Ising triangular-lattice fragment of five spins with a staggered mode

With Pauli matrices X, Y, Z, and no cut-off on the quanta, whose energy is the unit,
H = h + a†a + gV(a + a†), g = 0.5,
h = 0.5(Z₁ + Z₂ + Z₃ + Z₄ + Z₅) + Z₁Z₂ + Z₁Z₃ + Z₂Z₃ + Z₃Z₄ + Z₃Z₅ + Z₄Z₅,
V = X₁ − X₂ − X₃ + X₄ + X₅.
Enclose the lowest energy E.

Bounds, which may include a small safety margin, are rounded outwards (lower ones down, upper ones up). Gaps come from the printed numbers.

h has the lowest level −3.500. With |A|² = A†A, dropping |a + gV|² leaves h − 0.25V² ≥ −7.258, where
V² = 5 − 2(X₁X₂ + X₁X₃ − X₁X₄ − X₁X₅ − X₂X₃ + X₂X₄ + X₂X₅ + X₃X₄ + X₃X₅ − X₄X₅).
The bound ignores the commutators
C = [h, V] = i(Y₁ − Y₂ − Y₃ + Y₄ + Y₅) + 2i(Y₁Z₂ − Z₁Y₂ + Y₁Z₃ − Z₁Y₃ − Y₂Z₃ − Z₂Y₃ − Y₃Z₄ + Z₃Y₄ − Y₃Z₅ + Z₃Y₅ + Y₄Z₅ + Z₄Y₅),
D = [V, C] = −2(Z₁ + Z₂ + Z₃ + Z₄ + Z₅) − 8(Y₁Y₂ + Z₁Z₂ + Y₁Y₃ + Z₁Z₃ − Y₂Y₃ + Z₂Z₃ + Y₃Y₄ + Z₃Z₄ + Y₃Y₅ + Z₃Z₅ − Y₄Y₅ + Z₄Z₅),
C†C = 53 + 8(Z₁ + Z₂ + Z₄ + Z₅) + 16Z₃ − 8(X₁X₂ − Z₁Z₂ + X₁X₃ − Z₁Z₃ − Z₁Z₄ − Z₁Z₅ − X₂X₃ − Z₂Z₃ − Z₂Z₄ − Z₂Z₅ + X₃X₄ − Z₃Z₄ + X₃X₅ − Z₃Z₅ − X₄X₅ − Z₄Z₅) − 10(Y₁Y₂ + Y₁Y₃ − Y₁Y₄ − Y₁Y₅ − Y₂Y₃ + Y₂Y₄ + Y₂Y₅ + Y₃Y₄ + Y₃Y₅ − Y₄Y₅) − 8(Y₁Y₂Z₃ + Y₁Z₂Y₃ − Z₁Y₂Y₃ − Y₁Z₃Y₄ − Y₁Z₃Y₅ + Y₂Z₃Y₄ + Y₂Z₃Y₅ + Y₃Y₄Z₅ + Y₃Z₄Y₅ − Z₃Y₄Y₅) + 4(Y₁Z₂Y₄ − Z₁Y₂Y₄ + Y₁Z₂Y₅ − Z₁Y₂Y₅ − Y₁Y₃Z₄ − Z₁Y₃Y₄ − Y₁Y₃Z₅ − Z₁Y₃Y₅ + Y₁Y₄Z₅ + Y₁Z₄Y₅ + Y₂Y₃Z₄ − Z₂Y₃Y₄ + Y₂Y₃Z₅ − Z₂Y₃Y₅ − Y₂Y₄Z₅ − Y₂Z₄Y₅) − 8(Y₁Z₂Y₃Z₄ − Y₁Z₂Z₃Y₄ − Z₁Y₂Y₃Z₄ + Z₁Y₂Z₃Y₄ + Y₁Z₂Y₃Z₅ − Y₁Z₂Z₃Y₅ − Z₁Y₂Y₃Z₅ + Z₁Y₂Z₃Y₅ − Y₁Z₂Y₄Z₅ − Y₁Z₂Z₄Y₅ + Z₁Y₂Y₄Z₅ + Z₁Y₂Z₄Y₅ − Y₁Z₃Y₄Z₅ − Y₁Z₃Z₄Y₅ + Z₁Y₃Y₄Z₅ + Z₁Y₃Z₄Y₅ + Y₂Z₃Y₄Z₅ + Y₂Z₃Z₄Y₅ + Z₂Y₃Y₄Z₅ + Z₂Y₃Z₄Y₅).

Eigenstates have ⟨[H, Va]⟩ = ⟨(C − V)a − gV²⟩ = 0. Adding cg times this and its adjoint turns the square into |a + g(1 − c)V − gcC|², and leaves h − g²[(1 + c²)V² − c(1 − c)D + c²C†C]. Its lowest level, a lower bound on E for any c, is at least −7.092 at c = 0.03, −7.021 at 0.05, −7.019 at 0.1, −7.364 at 0.15 and −7.944 at 0.2 (near the best of eleven values tried, 8 ms in all). For c = 0.1 the operator is
h − 0.2525V² + 0.0225D − 0.0025C†C.

The adiabatic bound works with the coordinate q = (a + a†)/2 instead. The zero-point energy of an oscillator of frequency κ gives a†a ≥ (1 − κ²)q² − (1 − κ)/2, and what is left can be minimized at each q. The lowest level of h + qV is concave in q, so it lies above its chords, and its slope is at most 5 in size. At q = 0, ±0.4, …, ±3.2 it is at least −3.501, −4.071, −5.39, −7.059, −8.866, −10.736, −12.642, −14.57, −16.513. With κ = 0.05 the worst piece is −1.074 − 4.82q + 0.9975q² − 0.475, at q ≈ 2.416, so E ≥ −7.372. A finer and wider grid gives −7.372 at κ = 0.05, and a coherent state at q = 2.4 gives E ≤ −6.881.

Ritz gives −4.056 with 1 quantum, −4.662 with 2, −5.702 with 4, −6.645 with 8 and −6.89790 with 16. From below, E ≥ x if every 32×32 pivot Fₙ = h + n − x − (n + 1)g²VFₙ₊₁⁻¹V is positive, where a completed square shows Fₙ ≥ n/2 for large n. With that and Ritz at 43 quanta, E is in [−6.8988270, −6.8988269] (60 ms). Relative to the shift from h's level (≈ 3.40) the gaps are 11% (square), 3.5% (commutator) and 14% (adiabatic).

uncertified means | h | V² | D | C†C
lowest level at c = 0 | −1.70 | 22.21 | 26.78 | 65.68
at c = 0.1 | −1.05 | 23.66 | 13.59 | 121.78
Ritz state, with ⟨a†a⟩ ≈ 5.7 | −1.16 | 23.59 | 16.71 | 96.96

As g varies, with the lower bounds on the left:
g | square | commutator (c) | adiabatic (κ) | E | coherent state
0.125 | −3.582 | −3.559 (0.15) | −3.576 (0.85) | [−3.536, −3.535] | −3.499
0.25 | −3.883 | −3.794 (0.15) | −3.836 (0.45) | [−3.685, −3.684] | −3.500
0.375 | −4.936 | −4.658 (0.1) | −4.980 (0.1) | [−4.555, −4.554] | −4.500
0.5 | −7.258 | −7.019 (0.1) | −7.372 (0.05) | [−6.899, −6.898] | −6.881
0.75 | −14.591 | −14.436 (0.03) | −14.886 (0) | [−14.390, −14.389] | −14.383
1 | −25.313 | −25.216 (0.02) | −25.694 (0) | [−25.195, −25.194] | −25.192